The anatomy of a DQG certificate for FBN, (11e, 10o)

The model geometry is linear, with these bond lengths in Å: B–N 1.31; B–F 1.28. H is the Coulomb Hamiltonian of 11 electrons in the 10 natural orbitals of a ²B₂ CASSCF/STO-3G solution, with 5 inner orbitals (5 a₁) kept full. This finite model is defined by its integrals in double precision, and its lower bounds say nothing about the continuum.

Orbitals (C2v labels; main atomic weights):
1 (b₁): F 2pπ
2 (a₁): σ(B–F); F 2p 67%, B 2s 20%
3 (b₂): π(B–F); F 2p 85%, B 2p 14%
4 (a₁): σ(B–N); N 2p 58%, B 2p 21%
5 (b₁): π(B–N); N 2p 65%, B 2p 31%
6 (b₂): π(B–N); N 2p 75%, B 2p 18%
7 (b₁): π*(B–N); B 2p 60%, N 2p 35%
8 (a₁): σ*(B–N, B–F); B 2s 64%, N 2p 15%
9 (b₂): π*(B–N, B–F); B 2p 68%, N 2p 24%
10 (a₁): σ*(B–N, B–F); B 2p 60%, N 2s 14%

The determinant Φ with occupations |2222210000⟩ and unpaired spins up lies at −176.1027 hartree. E is H's lowest doublet eigenvalue, in millihartree (mEh) from there, and −E will be called the correlation energy. Which spin and symmetry blocks of the D, Q and G conditions carry the lower bound, and which squares hold its slack?

Energy bounds are rounded outwards (lower ones down, upper ones up). The gaps and percentages that follow come from the printed numbers, except the channels' shares in Φ and Ψ, which are rounded to add up to 100%.

⟨H⟩ is linear in the one- and two-electron density matrices (the moments), so its minimum under conditions that every state obeys is a lower bound, here certified in interval arithmetic. The minimizing moments are called the optimum. With annihilators a, occupations n = a†a and their total N, ⟨B†B⟩ ≥ 0 for any linear combination B of monomials aa (D), a†a† (Q) or a†a (G). For aaa (T1) or a†aa (T2), the three-electron terms cancel in ⟨B†B + BB†⟩ ≥ 0. T2′ is ⟨B†B + CC†⟩ ≥ 0, where C is of type a†aa and B adds single annihilators to it. The moments are averaged over the doublet (Φ's and Ψ's below, too), and obey the sum rules ⟨S²⟩ = 3/4 and ⟨X(N − 11)⟩ = 0 for X = 1 or a†a. So the 11 electrons form 35/2 singlet and 75/2 triplet pairs, and the 9 holes 12 and 24. The singlet operators are P(p,q) = (a_p↑a_q↓ + a_q↑a_p↓)/√2, P(p,p) = a_p↑a_p↓ and C(p,q) = (a†_p↑a_q↑ + a†_p↓a_q↓)/√2, and the triplets are represented by R(p,q) = a_p↑a_q↑ and M(p,q) = a†_p↑a_q↓. Each condition thus splits into a singlet and a triplet channel, which are matrices with a row for each operator.

Full CI (6,940 ²B₂ functions) gives a state Ψ with the leading weights |2222210000⟩ 0.905, |2222012000⟩ 0.021, |2222101010⟩ 0.013, |2221111100⟩ 0.0083, |2222111000⟩ 0.0047, |2112210110⟩ 0.0036 and occupations 1.989, 1.977, 1.974, 1.970, 1.916, 0.988, 0.091, 0.040, 0.040, 0.013. Another doublet has practically the same energy, so an optimum may resemble a mixture of states more than Ψ. Ψ proves E ≤ −138.88 and is numerically exact, so a lower bound's gap to that is its own slack. DQG gives E ≥ −186.6 in 0.4 s, a gap of 47.72 mEh, or 34% of the correlation energy.

The multipliers found write H − L = Σ w B†B, with L the bound and w ≥ 0 in mEh, up to the sum rules and the spin average. So in Φ the squares add up to −L = 186.6 mEh. These are the largest, with the leading terms of each normalized B (all such details are uncertified).
block | terms of B that annihilate Φ | its other terms | w | ⟨B†B⟩ in Φ | product
G singlet A₁ | 0.58 C(4,10) − 0.40 C(2,8) + 0.34 C(5,7) + … | 0.16 C(7,5) − 0.13 C(9,6) − 0.11 C(6,6) − 0.08 C(9,3) − 0.07 C(8,2) + … | 1163 | 0.056 | 65.1
G singlet A₁ | 0.37 C(8,10) − 0.31 C(4,8) − 0.26 C(2,8) + … | 0.26 C(6,6) + 0.24 C(5,5) − 0.24 C(2,2) + 0.23 C(4,4) − 0.20 C(1,1) + … | 2185 | 0.026 | 56.8
D singlet A₁ | 0.54 P(10,10) + 0.45 P(9,9) + 0.45 P(8,8) + … | 0.13 P(5,5) + 0.07 P(2,2) + 0.07 P(4,4) + 0.04 P(3,3) − 0.03 P(2,4) + … | 274 | 0.028 | 7.67
G triplet A₁ | 0.70 M(4,10) + 0.47 M(4,8) + 0.29 M(4,4) + … | −0.05 M(7,5) − 0.05 M(8,4) + 0.04 M(6,6) + 0.04 M(9,6) − 0.04 M(10,4) + … | 439 | 0.011 | 4.83
That is 72% of the sum.

In Ψ they add up to the gap, and the bound would be exact if every B annihilated Ψ. These are the largest there.
block | terms of B that annihilate Φ | its other terms | w | ⟨B†B⟩ in Ψ | product
G singlet A₁ | 0.37 C(8,10) − 0.31 C(4,8) − 0.26 C(2,8) + … | 0.26 C(6,6) + 0.24 C(5,5) − 0.24 C(2,2) + 0.23 C(4,4) − 0.20 C(1,1) + … | 2185 | 0.0020 | 4.37
G singlet A₁ | 0.58 C(4,10) − 0.40 C(2,8) + 0.34 C(5,7) + … | 0.16 C(7,5) − 0.13 C(9,6) − 0.11 C(6,6) − 0.08 C(9,3) − 0.07 C(8,2) + … | 1163 | 0.0029 | 3.37
G singlet B₂ | 0.51 C(2,9) + 0.39 C(6,8) + 0.33 C(3,8) + … | 0.05 C(9,2) + 0.05 C(6,4) − 0.04 C(9,4) − 0.03 C(6,2) + 0.03 C(8,3) + … | 300 | 0.0071 | 2.13
G singlet A₁ | 0.66 C(5,7) + 0.66 C(6,9) − 0.17 C(7,7) + … | 0.24 C(6,6) − 0.16 C(5,5) + … | 109 | 0.016 | 1.74
That is 24% of the sum.

Each channel's share of those two sums, over all its squares before rounding, and the bound without it:
channel | rows | in Φ | in Ψ | E ≥ without it | factor on the gap
D singlet | 55 | 9% | 8% | −196.3 | ×1.20
D triplet | 45 | 1% | 15% | −195.7 | ×1.19
Q singlet | 55 | 8% | 12% | −216.9 | ×1.63
Q triplet | 45 | 1% | 6% | −196.1 | ×1.20
G singlet | 100 | 74% | 47% | −1462 | ×27.7
G triplet | 100 | 7% | 12% | −200.7 | ×1.30

Without the G singlet, the optimum violates G, for example on orbitals 7 [π*(B–N)] and 9 [π*(B–N, B–F)]. Take B₁ = a†₉↑a₇↑ and B₂ = a†₉↓a₇↓.
rounded mean of | Ψ | optimum
B₁†B₁ = n₇↑(1−n₉↑) = n₇↑ − n₇↑n₉↑ | 0.041 | −0.005
B₂†B₂ = n₇↓(1−n₉↓) = n₇↓ − n₇↓n₉↓ | 0.041 | −0.005
B₁†B₂ = a†₇↑a₉↑a†₉↓a₇↓ = −a†₇↑a†₉↓a₉↑a₇↓ | 0.003 | −0.062
The last column's −0.005 for B₁ is already impossible, and the cross term makes it worse. For B = B₁ + B₂, ⟨B†B⟩ = −0.005 − 0.005 − 2×0.062 = −0.134, against 0.088 in Ψ.

Without the Q singlet, the optimum violates Q, for example on orbital 6 [π(B–N)]. For B = a†₆↑a†₆↓, B†B = (1−n₆↑)(1−n₆↓) = 1 − n₆↑ − n₆↓ + n₆↑n₆↓ has the mean 0.020 in Ψ, but −0.059 in that optimum.

Without the G triplet, the optimum violates G, for example on orbitals 4 [σ(B–N)] and 10 [σ*(B–N, B–F)]. Take B₁ = a†₁₀↑a₄↓ and B₂ = a†₄↑a₁₀↓.
rounded mean of | Ψ | optimum
B₁†B₁ = n₄↓(1−n₁₀↑) = n₄↓ − n₄↓n₁₀↑ | 0.980 | 0.973
B₂†B₂ = (1−n₄↑)n₁₀↓ = n₁₀↓ − n₄↑n₁₀↓ | 0.001 | −0.001
B₁†B₂ = a†₄↓a₁₀↑a†₄↑a₁₀↓ = −a†₄↑a†₄↓a₁₀↓a₁₀↑ | 0.023 | 0.060
The last column's −0.001 for B₂ is already impossible, and the cross term makes it worse. For B = B₁ − 10B₂, ⟨B†B⟩ = 0.973 − 100×0.001 − 20×0.060 = −0.327, against 0.620 in Ψ.

Without the D singlet, the optimum violates D, for example on orbitals 5 [π(B–N)] and 7 [π*(B–N)]. Take B₁ = a₅↓a₅↑ and B₂ = a₇↓a₇↑.
rounded mean of | Ψ | optimum
B₁†B₁ = n₅↑n₅↓ | 0.942 | 0.489
B₂†B₂ = n₇↑n₇↓ | 0.026 | 0.011
B₁†B₂ = a†₅↑a†₅↓a₇↓a₇↑ | −0.144 | −0.141
In the last column the cross term's size exceeds the Cauchy–Schwarz limit √(0.489×0.011) = 0.073. For B = B₁ + 3B₂, ⟨B†B⟩ = 0.489 + 9×0.011 − 6×0.141 = −0.258, against 0.312 in Ψ.

Without the Q triplet, the optimum violates Q, for example on orbitals 1 [F 2pπ], 3 [π(B–F)] and 5, 6 [π(B–N)]. Take B₁ = a†₅↑a†₆↑ and B₂ = a†₁↑a†₃↑.
rounded mean of | Ψ | optimum
B₁†B₁ = (1−n₅↑)(1−n₆↑) = 1 − n₅↑ − n₆↑ + n₅↑n₆↑ | 0.024 | 0.049
B₂†B₂ = (1−n₁↑)(1−n₃↑) = 1 − n₁↑ − n₃↑ + n₁↑n₃↑ | 0.001 | −0.001
B₁†B₂ = a₆↑a₅↑a†₁↑a†₃↑ = a†₁↑a†₃↑a₆↑a₅↑ | 0.000 | 0.031
The last column's −0.001 for B₂ is already impossible, and the cross term makes it worse. For B = B₁ − 2B₂, ⟨B†B⟩ = 0.049 − 4×0.001 − 4×0.031 = −0.079, against 0.028 in Ψ.

Dropping a single symmetry block of G gives these lower bounds, and factors on the gap.
symmetry | rows | singlet | triplet
A₁ | 34 | −1441 (×27.3) | −199.7 (×1.27)
A₂ | 18 | −189.4 (×1.06) | −186.6 (×1.00)
B₁ | 24 | −196.0 (×1.20) | −187.4 (×1.02)
B₂ | 24 | −196.0 (×1.20) | −187.4 (×1.02)

Adding three-index channels to DQG, one at a time:
added | rows | E ≥ | gap closed | seconds
T1 doublet | 330 | −168.7 | 38% | 0.9
T1 quartet | 120 | −178.5 | 17% | 0.5
T2′ doublet | 1010 | −144.24 | 89% | 6.6
T2′ quartet | 450 | −172.7 | 29% | 1.1
all four | 1910 | −143.73 | 90% | 8.1